A biaxial molecular magnet of spin 17/2 in a field along its medium axis: bounds from sums of squares

A giant spin has the anisotropy D S_z² + E′(S_x² − S_y²), with D = −1 and E′ = −0.1, so that z is its easy axis and y its hard one. The Zeeman field is (20, 0, 0). On the 18 states of S = 17/2, with [S_x, S_y] = iS_z,
H = −0.1 S_x² + 0.1 S_y² − S_z² − 20 S_x.
Bound the lowest eigenvalue E.

Bounds are rounded outwards (lower ones down, upper ones up). Gaps and percentages come from the printed numbers, unless stated otherwise.

A coherent state along the unit vector n has ⟨S_x²⟩ = 68 n_x² + 4.25, so ⟨H⟩ = −6.8 n_x² + 6.8 n_y² − 68 n_z² − 170 n_x − 4.25. At n = (1, 0, 0), E ≤ −181.05. At the unrounded minimum the curvatures of ⟨H⟩/S are 5.600 and 23.20, so harmonic fluctuations would lower its −181.050 by (√23.20 − √5.600)²/4, to −182.551 (uncertified). With m the projection on the unrounded best n, the states m = 15/2 and 13/2 lie 14.4 and 29.5 above m = 17/2, and |⟨17/2|H|13/2⟩| ≈ 6.41. Mixing m ≥ 13/2 gives E ≤ −182.384, m ≥ 9/2 gives E ≤ −182.521 and m ≥ 1/2 gives E ≤ −182.530.

Berezin–Lieb. H is an integral over coherent-state projectors, which resolve the identity, of a function found by S_x → 9.5 n_x and S_x² → 9.5·10 n_x² − 4.75. So E is at least that function's minimum on the sphere. The function is −9.5 n_x² + 9.5 n_y² − 95 n_z² − 190 n_x + 4.75. Adding 104.5 (n² − 1) and completing squares, E ≥ 4.75 − 104.5 − 95²/95 ≥ −194.75.

Real squares. Adding 1.2 times the Casimir S_x² + S_y² + S_z² = 80.75 gives H + 96.9 = 1.1 S_x² + 1.3 S_y² + 0.2 S_z² − 20 S_x. Completing each square, E ≥ −96.9 − 10²/1.1 ≥ −187.81. Equality would need the sharp values S_x ≈ 9.09, S_y = 0 and S_z = 0, against ΔS_y ΔS_z ≥ |⟨S_x⟩|/2 ≈ 4.545.

Complex squares are positive too, and bring in the commutators:
A = 1.164 S_x − 9.7, A†A = 1.354896 S_x² − 22.5816 S_x + 94.09,
B = 0.264 S_z − 0.6 iS_y, B†B = 0.36 S_y² + 0.069696 S_z² − 0.1584 S_x.
With 1.264 times the Casimir,
H + 102.068 = 1.164 S_x² + 1.364 S_y² + 0.264 S_z² − 20 S_x = A†A/1.164 + B†B/0.264 + r S_y² − 9.7²/1.164,
where r = 1.364 − 0.6²/0.264 ≈ 0.00036 > 0. So E ≥ −102.068 − 9.7²/1.164 ≥ −182.91.

Diagonalization gives E ≤ −182.53088, which is about 1.48 below the best coherent state's −181.050. Gaps are shares of that 1.48. The ground state's unrounded moments give ⟨A†A/1.164⟩ ≈ 0.28, ⟨B†B/0.264⟩ ≈ 0.091 and ⟨r S_y²⟩ ≈ 0.00081. The harmonic estimate is too low by 1.4%. The best sums of squares of polynomials of degree d in the spin give these bounds, beside the (uncertified) moments of their dual solutions. Each row has its own certificate, which isn't printed, so d = 1 can beat the rounded squares above.
d | operators | E ≥ | gap | ⟨S_x²⟩ | ⟨S_y²⟩ | ⟨S_z²⟩ | ⟨S_x⟩ | time
1 | 4 | −182.90067 | 25% | 69.45 | 1.83 | 9.47 | 8.33 | 20 ms
2 | 9 | −182.53092 | 0.0027% | 70.59 | 2.22 | 7.94 | 8.39 | 60 ms
exact | – | −182.53089 | – | 70.59 | 2.22 | 7.94 | 8.39 | –

For other spins, with the linear terms multiplied by S/8.5, the energy, that scale and each method's gap are below. The row S = 17/2 uses the figures above, and the others unrounded ones.
S | E ≤ | scale | Berezin–Lieb | real squares | d = 1 | d = 2
2 | −10.93 | 0.223 | 1497% | 535% | 117% | ≤0.01%
4 | −41.63 | 0.590 | 972% | 416% | 54% | ≤0.01%
17/2 | −182.53 | 1.48 | 826% | 357% | 25% | 0.0027%
17 | −719.77 | 3.23 | 760% | 327% | 13% | ≤0.01%
34 | −2857.66 | 6.76 | 726% | 311% | 6.4% | ≤0.01%